Effective mass along ∇x from the ground state's density, in a hexagonal lattice with plane group p6mm

In the infinite continuum, H = −∇² + (∇²√ρ)/√ρ has ground state √ρ, where

ρ = 1 + 0.15 C₁ + 0.25 C₂ − 0.08 C₃
C₁ = cos x + cos y + cos(x − y)
C₂ = cos 2x + cos 2y + cos(2x − 2y)
C₃ = cos 3x + cos 3y + cos(3x − 3y)

The coordinates are the phases of the reciprocal basis vectors, in which ∇² = ∂x² + ∂x∂y + ∂y². For small k along ∇x the lowest band is φ|k|². Bound φ = m/m*, which is also a mean-field condensate's superfluid fraction at this density.

Bounds are rounded outwards (lower ones down, upper ones up). Percentages come from the printed numbers.

For periodic u, the state √ρ exp(iκ(x + u)) has energy κ²J, where J = ⟨ρ|∇(x + u)|²⟩ is a mean over the cell. The best u is exact to order κ², so φ = min J. Subdividing the cell proves 0.15 ≤ ρ ≤ 1.97, so φ ≥ 0.15. By Cauchy–Schwarz, any conserved current also gives a lower bound. A uniform one gives φ ≥ 1/⟨1/ρ⟩ ≥ 0.84. At fixed x, ρ averages to 1 + 0.15 cos x + 0.25 cos 2x − 0.08 cos 3x, so the best u(x) gives the harmonic mean of that, φ ≤ 0.953.

Any u has a residual r = ∇·ρ∇(x + u), and correcting it would lower J by exactly ⟨r (−∇·ρ∇)⁻¹ r⟩. Replacing ρ there by its extremes puts the minimum between J − R/0.15 and J − R/1.97, where R = ⟨r (−∇²)⁻¹ r⟩. These 21 waves are needed, with −∇²f = tf:

wave | t | mean square
f₁ = sin x | 1 | 1/2
f₂ = sin y + sin(x − y) | 1 | 1
f₃ = sin 2x | 4 | 1/2
f₄ = sin 2y + sin(2x − 2y) | 4 | 1
f₅ = sin 3x | 9 | 1/2
f₆ = sin 3y + sin(3x − 3y) | 9 | 1
f₇ = sin(2x − y) + sin(x + y) | 3 | 1
f₈ = sin(3x − y) + sin(2x + y) | 7 | 1
f₉ = sin(3x − 2y) + sin(x + 2y) | 7 | 1
f₁₀ = sin(2x − 3y) − sin(x − 3y) | 7 | 1
f₁₁ = sin(4x − 2y) + sin(2x + 2y) | 12 | 1
f₁₂ = sin(4x − y) + sin(3x + y) | 13 | 1
f₁₃ = sin(4x − 3y) + sin(x + 3y) | 13 | 1
f₁₄ = sin(3x − 4y) − sin(x − 4y) | 13 | 1
f₁₅ = sin 4x | 16 | 1/2
f₁₆ = sin 4y + sin(4x − 4y) | 16 | 1
f₁₇ = sin(5x − 2y) + sin(3x + 2y) | 19 | 1
f₁₈ = sin(5x − 3y) + sin(2x + 3y) | 19 | 1
f₁₉ = sin(3x − 5y) − sin(2x − 5y) | 19 | 1
f₂₀ = sin 5x | 25 | 1/2
f₂₁ = sin 5y + sin(5x − 5y) | 25 | 1

∇x·∇C₁ = −f₁ − 0.5 f₂, ∇x·∇C₂ = −2 f₃ − f₄ and ∇x·∇C₃ = −3 f₅ − 1.5 f₆. So u = 0 has r = −0.15 f₁ − 0.075 f₂ − 0.5 f₃ − 0.25 f₄ + 0.24 f₅ + 0.12 f₆ and R = 0.15²×(1/2)/1 + 0.075²×1/1 + 0.5²×(1/2)/4 + 0.25²×1/4 + 0.24²×(1/2)/9 + 0.12²×1/9 ≈ 0.06855, giving 0.543 ≤ φ ≤ 0.966, which gains nothing from below. Next vary u in f₁, f₂, f₃ and f₄.

−∇·(C₁∇f₁) = (1/4) f₂ + f₃ + (3/4) f₇
−∇·(C₂∇f₁) = (1/2) f₁ + (3/2) f₅ + f₉
−∇·(C₃∇f₁) = f₃ + (1/4) f₁₀ + (5/4) f₁₃ + 2 f₁₅
−∇·(C₁∇f₂) = (1/2) f₁ − (1/4) f₂ + f₄ + (3/4) f₇
−∇·(C₂∇f₂) = (1/2) f₂ + (3/2) f₆ + f₈ − f₁₀
−∇·(C₃∇f₂) = f₄ + (1/4) f₈ − (1/4) f₉ + (5/4) f₁₂ − (5/4) f₁₄ + 2 f₁₆
−∇·(C₁∇f₃) = f₁ + 3 f₅ + (3/2) f₇ + (5/2) f₈
−∇·(C₂∇f₃) = f₄ + 3 f₁₁ + 4 f₁₅
−∇·(C₃∇f₃) = f₁ + (1/2) f₁₀ + (7/2) f₁₈ + 5 f₂₀
−∇·(C₁∇f₄) = f₂ + 3 f₆ + (3/2) f₇ + (5/2) f₉ + (5/2) f₁₀
−∇·(C₂∇f₄) = 2 f₃ − f₄ + 3 f₁₁ + 4 f₁₆
−∇·(C₃∇f₄) = f₂ + (1/2) f₈ − (1/2) f₉ + (7/2) f₁₇ − (7/2) f₁₉ + 5 f₂₁

With coefficients c₁, c₂, c₃ and c₄, J = 1 + 0.15 c₁ + 0.15 c₂ + 0.5 c₃ + 0.5 c₄ + 0.5625 c₁² + 0.075 c₁c₂ + 0.07 c₁c₃ + 1.0875 c₂² + 0.14 c₂c₄ + 2 c₃² + 0.5 c₃c₄ + 3.75 c₄². Near its minimum, u = −0.12 f₁ − 0.06 f₂ − 0.12 f₃ − 0.06 f₄ has J ≈ 0.94297 and
r = −0.0021 f₁ − 0.00105 f₂ + 0.0184 f₃ + 0.0092 f₄ + 0.339 f₅ + 0.1695 f₆ + 0.06075 f₇ + 0.0564 f₈ + 0.0561 f₉ + 0.0003 f₁₀ + 0.135 f₁₁ − 0.006 f₁₂ − 0.012 f₁₃ + 0.006 f₁₄ + 0.1008 f₁₅ + 0.0504 f₁₆ − 0.0168 f₁₇ − 0.0336 f₁₈ + 0.0168 f₁₉ − 0.048 f₂₀ − 0.024 f₂₁.
Then R ≈ 0.01395 (its largest parts being 46% from f₅, 23% from f₆ and 11% from f₁₁), so 0.849 ≤ φ ≤ 0.936. The best u has the symmetry of ∇x·∇ρ, and all such waves up to a cutoff give:

symmetrized waves in u | J ≤ | φ ≥ | φ ≤ | width/(1 − φ) | time
10 with t ≤ 9 | 0.932 | 0.910 | 0.930 | 28% | 0.9 ms
22 with t ≤ 21 | 0.9285 | 0.9233 | 0.9281 | 6.6% | 0.9 ms
51 with t ≤ 52 | 0.92742 | 0.92713 | 0.92740 | 0.37% | 1 ms
115 with t ≤ 124 | 0.9273415 | 0.9273313 | 0.9273407 | 0.013% | 2 ms
254 with t ≤ 273 | 0.92733845 | 0.92733831 | 0.92733844 | 0.00018% | 5 ms

So 1.07835495 ≤ m*/m ≤ 1.07835511. Second order in ρ − 1 gives 1 − 0.06855, which is provably too high, by about 5.7% of 1 − φ.

Changing the modulation gives:

ρ | second order | certified φ
1 + 0.075 C₁ + 0.125 C₂ − 0.04 C₃ | 0.9829 | [0.9828, 0.9829]
1 − 0.075 C₁ − 0.125 C₂ + 0.04 C₃ | 0.9829 | [0.9820, 0.9821]
1 + 0.25 C₂ − 0.08 C₃ | 0.9483 | [0.9479, 0.9480]
1 + 0.15 C₁ − 0.08 C₃ | 0.9783 | [0.9782, 0.9783]
1 + 0.15 C₁ + 0.25 C₂ | 0.9363 | [0.9401, 0.9402]